Casimir bounds for Fe₅Mn₃ as an 8-site fragment of the face-centred cubic lattice

Sites 1, 2, 3, 6, 8 are Fe³⁺ (s = 5/2); sites 4, 5, 7 are Mn²⁺ (s = 5/2). H = Σ J Sᵢ·Sⱼ over 13 bonds (model values, cm⁻¹):
J = 20 on 1–2, 3–6, 6–8
J = 4 on 1–5, 2–5, 3–4, 4–6, 5–6, 6–7, 7–8
J = 3 on 4–5, 4–7, 5–7
Bound E₀, the lowest of its 1,679,616 energies, by splitting H into solvable pieces.

Bounds are rounded outwards (lower ones down, upper ones up). Gaps, the slack and its shares come from the printed numbers.

If H is a sum of pieces, E₀ is at least the sum of their lowest eigenvalues. S(A) sums the spins on the sites A, so S(A)² = Σ s(s+1) + 2Σ Sᵢ·Sⱼ. Two such spins of sizes a and b, coupled to c (written a ⊗ b → c), have S(A)·S(B) = [c(c+1) − a(a+1) − b(b+1)]/2. Images are under the 4 symmetries generated by (1 2) and (3 8)(4 7).

Minimizing each bond, E₀ ≥ −3×20×(5/2)×(5/2 + 1) − 7×4×(5/2)×(5/2 + 1) − 3×3×(5/2)×(5/2 + 1) = −848.75. That would need S₅·S(1,2,4,6,7) = −5×8.75 = −43.75, below its minimum −33.75.

A star is a site with some of its neighbours. A linear program shares the couplings among stars:
  4 S₆·S(3,4,5,7,8) ≥ −4×(5/2)×(25/2 + 1) = −135
  1.5 S₅·S(1,2,4,7) ≥ −1.5×(5/2)×(10 + 1) = −41.25
  1.5 S₄·S(3,5,7) ≥ −1.5×(5/2)×(15/2 + 1) = −31.875; likewise S₇·S(4,5,8)
  2.5 S₁·S(2,5) ≥ −2.5×(5/2)×(5 + 1) = −37.5; likewise S₂·S(1,5)
  2.5 S₃·S(4,6) ≥ −2.5×(5/2)×(5 + 1) = −37.5; likewise S₈·S(6,7)
  13.5 S₆·S(3,8) ≥ −13.5×(5/2)×(5 + 1) = −202.5
  15 S₁·S₂ ≥ −15×(5/2)×(5/2 + 1) = −131.25
Pairs in several pieces get their full J: 15 + 2×2.5 = 20 on 1–2; 2.5 + 1.5 = 4 on 1–5, 3–4; 13.5 + 4 + 2.5 = 20 on 3–6; 2×1.5 = 3 on 4–5, 4–7 (and pairs equivalent by symmetry). So E₀ ≥ −135 − 41.25 − 2×31.875 − 2×37.5 − 2×37.5 − 202.5 − 131.25 = −723.75. No weights do better: ⟨Sᵢ·Sⱼ⟩ = −8.75 on 1–2; −6.25 on 1–5, 2–5, 4–6, 4–7, 5–6, 6–7; −7.5 on 3–4, 3–6, 4–5, 5–7, 6–8, 7–8 obeys all such inequalities at this energy. But it makes S(4,5,6,7)² = 35 + 2×(−2×7.5 − 4×6.25) = −45, below its minimum 0.

Adding triangles and tetrahedra:
  4 S₆·S(3,5,8) ≥ −4×(5/2)×(15/2 + 1) = −85
  2 S(1,2,5)² ≥ 2×(1/2)×(3/2) = 1.5
  2 S(3,4,6)² ≥ 2×(1/2)×(3/2) = 1.5; likewise S(6,7,8)²
  1.5 S(4,5,7)² ≥ 1.5×(1/2)×(3/2) = 1.125
  12 S₆·S(3,8) ≥ −12×(5/2)×(5 + 1) = −180
  16 S₁·S₂ ≥ −16×(5/2)×(5/2 + 1) = −140
Pairs in several pieces get their full J: 16 + 4 = 20 on 1–2; 12 + 2×4 = 20 on 3–6 (and pairs equivalent by symmetry). Subtract the squares' s(s+1) terms, 22.5×8.75 = 196.875. So E₀ ≥ −85 + 1.5 + 2×1.5 + 1.125 − 180 − 140 − 196.875 = −596.25. Bicliques such as S(4,6)·S(3,5,7) gain nothing.

S(A)², S(B)² and S(A)·S(B) commute, so mixed pieces are solvable too, bonded or not:
  0.8 S(3,5,8)·S(4,6,7) + 0.6 S(4,6,7)² is least at 15/2 ⊗ 11/2 → 2: 0.8×(−46.75) + 0.6×35.75 = −15.95
  1.8 S₆·S(3,4,5,7,8) + 0.4 S(3,4,5,7,8)² is least at 5/2 ⊗ 11/2 → 3: 1.8×(−16.25) + 0.4×35.75 = −14.95
  0.5 S(3,4,6,7,8)² ≥ 0.5×(1/2)×(3/2) = 0.375
  −2.6 S₃·S(5,7,8) + 0.7 S(5,7,8)² is least at 5/2 ⊗ 9/2 → 7: −2.6×11.25 + 0.7×24.75 = −11.925 [2 images]
  1.4 S₆·S(3,5,8) + 0.2 S(3,5,8)² is least at 5/2 ⊗ 15/2 → 5: 1.4×(−21.25) + 0.2×63.75 = −17
  4 S₅·S(1,2) + 10 S(1,2)² is least at 5/2 ⊗ 0 → 5/2: 4×0 + 10×0 = 0
  15 S₆·S(3,8) + 1.5 S(3,8)² is least at 5/2 ⊗ 5 → 5/2: 15×(−15) + 1.5×30 = −180
Pairs in several pieces get their full J: 1.4 + 1 + 2×0.8 = 4 on 3–4; 1.4 + 0.8 + 0.4 − 2.6 = 0 on 3–5; 15 + 1.8 + 1.4 + 1 + 0.8 = 20 on 3–6; 1 + 2×0.8 − 2.6 = 0 on 3–7; 3 + 1 + 0.8 + 0.4 − 2×2.6 = 0 on 3–8; 1.4 + 2×0.8 = 3 on 4–5; 1.8 + 1.2 + 1 = 4 on 4–6; 1.2 + 1 + 0.8 = 3 on 4–7; 1.8 + 1.4 + 0.8 = 4 on 5–6 (and pairs equivalent by symmetry). Subtract the squares' s(s+1) terms, 34.1×8.75 = 298.375. So E₀ ≥ −15.95 − 14.95 + 0.375 − 2×11.925 − 17 − 180 − 298.375 = −549.75.

Any state's mean energy bounds E₀ from above. A collinear state with 2, 4, 6 down frustrates 1–5, 4–6, 5–7, 7–8 and gives −3×125 − 4×25 − 2×18.75 + 18.75 + 3×25 = −418.75. In a coupled state Sᵢ acts as gᵢS(A) (projection theorem), with g = 1 at first. Joining A to B adds the energy K times the product S(A)·S(B), where K = Σ J gᵢgⱼ over the bonds between them:
  Align S(3,8) to 5: g = 1/2.
  S(3,8) with S₆, 5 ⊗ 5/2 → 5/2: product (8.75 − 30 − 8.75)/2 = −15, K = 2×20×(1/2) = 20, energy −300; g scales by (30 − 15)/8.75 = 12/7 and −5/7.
  S(3,6,8) with S₅, 5/2 ⊗ 5/2 → 5: product (30 − 8.75 − 8.75)/2 = 6.25, K = 4×(−5/7) = −20/7, energy −125/7; g scales by 1/2 and 1/2.
  S₄ with S₇, 5/2 ⊗ 5/2 → 3: product (12 − 8.75 − 8.75)/2 = −2.75, K = 3, energy −8.25; g scales by 1/2 and 1/2.
  S₁ with S₂, 5/2 ⊗ 5/2 → 0: product (0 − 8.75 − 8.75)/2 = −8.75, K = 20, energy −175.
  S(3,5,6,8) with S(4,7), 5 ⊗ 3 → 2: product (6 − 30 − 12)/2 = −18, K = 2×4×(3/7)×(1/2) + 2×3×(1/2)×(1/2) + 2×4×(−5/14)×(1/2) = 25/14, energy −225/7.
So E₀ ≤ −300 − 125/7 − 8.25 − 175 − 225/7 = −533.25, with S = 2 carried by S(3…8).

method | certified E₀ | relative gap to −539.24
13 bonds | ≥ −848.75 | 57%
+ 78 stars | ≥ −723.75 | 34%
+ 8 triangles and tetrahedra | ≥ −596.25 | 11%
+ 9 bicliques | ≥ −596.25 | 11%
8 pieces as above | ≥ −549.75 | 1.9%
best mixed pieces found (0.1 s) | ≥ −549.54 | 1.9%
SDP, ⟨O†O⟩ ≥ 0 for O linear in the spins (14 moments, <0.1 s) | ≥ −607.84 | 13%
SDP, O quadratic (168 moments, 0.1 s) | ≥ −540.70 | 0.27%
collinear | ≤ −418.75 | 22%
coupled | ≤ −533.25 | 1.1%
matrix-product state (30 multiplets kept, S = 2, 3 s) | ≤ −539.24 | 0

Uncertified ⟨Sᵢ·Sⱼ⟩, averaged over images, in the matrix-product state (coupled state in brackets): −8.75 (−8.75) on 1–2, 0.00 (0.00) on 1–5, −4.82 (−3.86) on 3–4, −7.37 (−7.50) on 3–6, −4.50 (−4.50) on 4–5, 3.30 (3.21) on 4–6, −2.97 (−2.75) on 4–7, −5.34 (−4.46) on 5–6. The last split's slack, −539.24 + 549.75 = 10.51, divides among its pieces by how far their means in that state (from unrounded correlations) exceed their minima:
piece | mean | minimum | share with images
−2.6 S₃·S(5,7,8) + 0.7 S(5,7,8)² | −9.78 | −11.925 | 41%
15 S₆·S(3,8) + 1.5 S(3,8)² | −177.25 | −180 | 26%
0.5 S(3,4,6,7,8)² | 1.67 | 0.375 | 12%
1.4 S₆·S(3,5,8) + 0.2 S(3,5,8)² | −16.00 | −17 | 10%
0.8 S(3,5,8)·S(4,6,7) + 0.6 S(4,6,7)² | −15.13 | −15.95 | 8%
1.8 S₆·S(3,4,5,7,8) + 0.4 S(3,4,5,7,8)² | −14.59 | −14.95 | 3%
4 S₅·S(1,2) + 10 S(1,2)² | 0 | 0 | 0%